Two strictly correlated electrons in an exponential cloud with a dome-shaped core

In continuous three-dimensional space, two electrons have a density ρ that is the sum of a part ∝ (1 − r²/4)^(3/2) for r < 2, holding 1.2, and a part ∝ exp(−0.4r), holding 0.8. Pairs at distance d repel with w = 1/d. V is the least mean repulsion of any plan, a joint distribution of the two positions with density ρ.

Bounds on the repulsion are rounded outwards (lower ones down, upper ones up). Gaps come from the printed numbers.

The distance is at most r₁ + r₂, with equality on opposite sides of the centre. Its mean is therefore at most ∫rρ ≈ 1.2·1.164 + 0.8·7.5 ≈ 7.397, and as w is falling and convex, V ≥ w(∫rρ) ≥ 0.135. Placing the second electron at −r₁ gives V ≤ ∫ρ/(4r) ≤ 0.346. Convexity also makes it best to match small radii with large ones, since swapping partners brings two distances closer together whenever one pair has both larger radii. With N(r) the mean number within r, the optimal plan has N(r₁) = t and N(r₂) = 2 − t, for t uniform in (0, 1). The two radii meet at r = 1.54.

To bound its energy, cut t into K equal slices. Since w is convex, a pair's mean repulsion in a slice is at least w at its mean distance (Jensen), and at most the chord of w there, drawn across all distances that the positions' ranges allow (w at the least, if they are unbounded). For K = 5, with the chords from unrounded radii:
t | inner radius | outer radius | mean distance | repulsion ≥ | ≤
0 to 0.2 | 0 to 0.762 | 9.80 to ∞ | 0.5627 + 13.48 | 0.0712 | 0.1021
0.2 to 0.4 | 0.762 to 0.994 | 6.69 to 9.80 | 0.885 + 8.12 | 0.1110 | 0.1150
0.4 to 0.6 | 0.994 to 1.18 | 4.32 to 6.69 | 1.088 + 5.486 | 0.1521 | 0.1581
0.6 to 0.8 | 1.18 to 1.35 | 1.81 to 4.32 | 1.2652 + 3.0034 | 0.2342 | 0.2590
0.8 to 1 | 1.35 to 1.54 | 1.54 to 1.81 | 1.44 + 1.66 | 0.3225 | 0.3244

Averaging over the slices, with the last upper bound standing for V in gap/V:
K | V ≥ | V ≤ | gap/V | time
1 | 0.135 | 0.651 | 285% | <0.01 s
2 | 0.167 | 0.241 | 41% | <0.01 s
5 | 0.17820 | 0.19172 | 7.5% | 0.01 s
20 | 0.18069 | 0.18188 | 0.66% | 0.04 s
100 | 0.180874 | 0.180970 | 0.053% | 0.2 s
500 | 0.1808855 | 0.1808956 | 0.0056% | 0.8 s

The dual certificate is the Kantorovich potential u, with u′(r) = w′(r + f), where f is the partner's radius, and u(∞) = 0. Then u(r₁) + u(r₂) − w(d) is greatest on the plan, where it equals 0.405, so V = ∫ρu − 0.405. Uncertified values:
r | N(r) | f | w(r + f) | u(r) | u(f)
0.27 | 0.010 | 20.3 | 0.049 | 0.405 | 0.049
0.47 | 0.051 | 14.9 | 0.065 | 0.404 | 0.066
0.69 | 0.152 | 10.9 | 0.086 | 0.403 | 0.089
0.89 | 0.302 | 8.03 | 0.112 | 0.401 | 0.116
1 | 0.406 | 6.61 | 0.131 | 0.399 | 0.137
1.2 | 0.625 | 4.03 | 0.191 | 0.394 | 0.202
1.3 | 0.740 | 2.42 | 0.269 | 0.389 | 0.285
1.4 | 0.855 | 1.713 | 0.321 | 0.380 | 0.347
1.6 | 1.058 | 1.48 | 0.325 | 0.359 | 0.371
3.1 | 1.303 | 1.26 | 0.229 | 0.243 | 0.392
6.7 | 1.601 | 0.993 | 0.130 | 0.136 | 0.399
11 | 1.852 | 0.683 | 0.086 | 0.088 | 0.403